Bounds on the magnetization curve of the mixed-spin (1/2, 1) Heisenberg antiferromagnet on a 2/5-depleted square lattice, J = (1, 2/3, 1/2, 1/2)

Spins 1/2 (A, B and C sites) and 1 (D sites) sit on an infinite square lattice with 2/5 of its sites removed. Its 2D cell has six sites (A1, A2, B1, B2, C, D), and C(1,−1) is C shifted by (1,−1) cells. Each cell's seven bonds form four symmetry classes:
class 1, J₁ = 1: A1–A2 (making dimers)
class 2, J₂ = 2/3: A1–B1, A2–B2 (making dimers)
class 3, J₃ = 1/2: B1–C, B2–C(1,−1) (making three-site paths)
class 4, J₄ = 1/2: A1–D(−1,0), A2–D (making three-site paths)
H = Σ J Sᵢ·Sⱼ − h Σ Sᶻᵢ counts each bond once, with ħ = 1. Bound the ground-state energy per site e at every h ≥ 0, and the field h* at which all spins become polarized.

Decimal bounds and ranges are rounded outwards (lower ends down, upper ends up). Gaps and the trial energy's size come from the rounded bounds.

Let c₁, c₂, c₃, c₄ be the mean of ⟨S·S⟩ over each class, and m that of ⟨Sᶻ⟩, which by site letter is m = (1/3)m(A) + (1/3)m(B) + (1/6)m(C) + (1/6)m(D). Then e = (1/6)c₁ + (2/9)c₂ + (1/6)c₃ + (1/6)c₄ − hm. A piece with total spin T has Tᶻ ≤ T, so any rising line under its levels, plotted against T, is an operator inequality in Tᶻ. Averaged over the piece's symmetry copies, it holds for these means in any state. S₁, S₂, … are a piece's spins as listed, and a sum of spins shares its letter with its quantum number.

The bond A1–A2 has levels −3/4, 1/4 at T = 0, 1, so c₁ ≥ max[−3/4, 2m(A) − 3/4].
The bond A1–B1 likewise gives c₂ ≥ max[−3/4, m(A) + m(B) − 3/4].
The bond B1–C likewise gives c₃ ≥ max[−3/4, m(B) + m(C) − 3/4].
The bond A1–D(−1,0) has levels −1, 1/2 at T = 1/2, 3/2, so c₄ ≥ max[−1, (3/2)m(A) + (3/2)m(D) − 7/4].
(a) On the three-arm star {A1, A2, B1, D(−1,0)}, K = S₂+S₃+S₄ and T = S₁+K give S₁·K = (1/2)T(T+1) − (1/2)K(K+1) − 3/8. Its lowest level for each T is −1, −3/2, 1 at T = 1/2, 3/2, 5/2, and Tᶻ averages to 2m(A) + m(B) + m(D). So
  c₁ + c₂ + c₄ ≥ max[−3/2, 5m(A) + (5/2)m(B) + (5/2)m(D) − 21/4].
(b) On the two-arm star {A1, B1, D(−1,0)}, K = S₂+S₃ and T = S₁+K give S₁·K = (1/2)T(T+1) − (1/2)K(K+1) − 3/8. Its lowest level for each T is −3/4, −5/4, 3/4 at T = 0, 1, 2, and Tᶻ averages to m(A) + m(B) + m(D). So
  c₂ + c₄ ≥ max[−5/4, 2m(A) + 2m(B) + 2m(D) − 13/4].
(c) On the two-arm star {C, B1, B2(−1,1)}, K = S₂+S₃ and T = S₁+K give S₁·K = (1/2)T(T+1) − (1/2)K(K+1) − 3/8. Its lowest level for each T is −1, 1/2 at T = 1/2, 3/2, and Tᶻ averages to 2m(B) + m(C). So
  2c₃ ≥ max[−1, 3m(B) + (3/2)m(C) − 7/4].
(d) The two-arm star {A1, A2, B1} has the levels of (c), and Tᶻ averages to 2m(A) + m(B). So
  c₁ + c₂ ≥ max[−1, 3m(A) + (3/2)m(B) − 7/4].

Minimizing e under these, with c₁ ≤ 1/4, c₂ ≤ 1/4, c₃ ≤ 1/4, c₄ ≤ 1/2, |m(A)| ≤ 1/2, |m(B)| ≤ 1/2, |m(C)| ≤ 1/2 and |m(D)| ≤ 1, gives a broken line:
h | optimal c₁, c₂, c₃, c₄ | optimal m(A), m(B), m(C), m(D) | e ≥
0 to 1/3 | −1/4, −3/4, −1/2, −1/2 | 1/4, −1/4, 1/2, 7/12 | −3/8 − (13/72)h
1/3 to 29/33 | −7/12, −5/12, −1/2, −1/2 | 1/12, 1/4, 0, 3/4 | −77/216 − (17/72)h
29/33 to 1 | −2/3, −1/3, −1/8, −1/2 | 1/24, 3/8, 1/4, 19/24 | −125/432 − (5/16)h
1 to 11/9 | −2/3, −1/3, 1/8, −1/2 | 1/24, 3/8, 1/2, 19/24 | −107/432 − (17/48)h
11/9 to 2 | −3/4, −1/4, 1/4, −1/2 | 0, 1/2, 1/2, 3/4 | −2/9 − (3/8)h
2 to 13/6 | −3/4, −1/4, 1/4, 0 | 0, 1/2, 1/2, 1 | −5/36 − (5/12)h
above 13/6 | 1/4, 1/4, 1/4, 1/2 | 1/2, 1/2, 1/2, 1 | 2/9 − (7/12)h
As e is concave in h, and its slope is at least −7/12, only the corners need proof, each by a positive combination of the inequalities. For example:
  h = 0: e = (1/18)c₂ + (1/6)(c₁ + c₂ + c₄) + (1/6)c₃ ≥ −1/24 − 1/4 − 1/12 = −3/8
  h = 1: e = (1/18)(c₁ − 2m(A)) + (1/18)(c₂ − m(A) − m(B)) + (1/6)(c₃ − m(B) − m(C)) + (1/54)(2c₄ − 3m(A) − 3m(D)) + (2/27)(c₁ + c₂ + c₄) + (1/18)(c₂ + c₄ − 2m(A) − 2m(B) − 2m(D)) + (1/27)(c₁ + c₂) ≥ −1/24 − 1/24 − 1/8 − 7/108 − 1/9 − 13/72 − 1/27 = −65/108
  h = 13/6: e = (1/6)(−m(B)) + (7/36)(−m(C)) + (1/36)(−m(D)) + (1/6)(c₁ − 2m(A)) + (1/18)(c₂ − m(A) − m(B)) + (1/6)(c₃ − m(B) − m(C)) + (1/6)(c₂ + c₄ − 2m(A) − 2m(B) − 2m(D)) ≥ −1/12 − 7/72 − 1/36 − 1/8 − 1/24 − 1/8 − 13/24 = −25/24

Trial states give upper bounds. In the cone state the spins have azimuth 0° at A1, 180° at A2, 180° at B1, 0° at B2, 0° at C, 0° at D, advancing by 180° and 0° per cell along the axes, and one polar angle θ. So e ≤ −(2/9) sin²θ + (2/9) cos²θ − (7/12)h cos θ, which is least at cos θ = (21/32)h, up to 1.
State 1 has each class-1 bond at its lowest level with T = Tᶻ = 0, and the other spins up: c₁ = −3/4, c₂ = 0, c₃ = 1/4, c₄ = 0 and m = 5/12, so e ≤ −1/12 − (5/12)h.
State 2 has all spins up: c₁ = 1/4, c₂ = 1/4, c₃ = 1/4, c₄ = 1/2 and m = 7/12, so e ≤ 2/9 − (7/12)h.

The pieces are added one at a time below. Gaps are relative to 0.222, the size of the trial energy at h = 0. The last column is what the inequalities allow once e is at most the trial energy, before that is rounded.
h | e ≥ from bonds | with (a) | with (b) | with (c) | with (d) | e ≤ | gap | m over its saturated value
0 | −0.584 | −0.417 | −0.417 | −0.375 | −0.375 | −0.222 (cone) | 69% | ≤ 0.65
0.5 | −0.625 | −0.507 | −0.507 | −0.487 | −0.475 | −0.291 (state 1) | 83% | ≤ 0.78
1 | −0.667 | −0.612 | −0.612 | −0.612 | −0.602 | −0.500 (state 1) | 46% | 0.21 to 0.80
1.5 | −0.806 | −0.806 | −0.785 | −0.785 | −0.785 | −0.708 (state 1) | 35% | 0.40 to 0.86
2 | −1.014 | −1.014 | −0.973 | −0.973 | −0.973 | −0.944 (state 2) | 13% | 0.58 to 1.00

Above h = 13/6 the lower bound equals the polarized state's energy, so h* ≤ 13/6. The cone is lower than that state up to h = 32/21. Small tilts εu, with u = 9, −9, −2, 2, 1, 3 on A1, A2, B1, B2, C, D and reversed with each step along the first axis, do better. As Σ(uᵢ − uⱼ)² is 324, 242, 18 and 288 by class, they change a cell's energy by ε²/2 times hΣSᵢuᵢ² − ΣJSᵢSⱼ(uᵢ − uⱼ)² = (189/2)h − 2347/12, which is negative for h < 2347/1134. So 2.069 ≤ h* ≤ 2.167.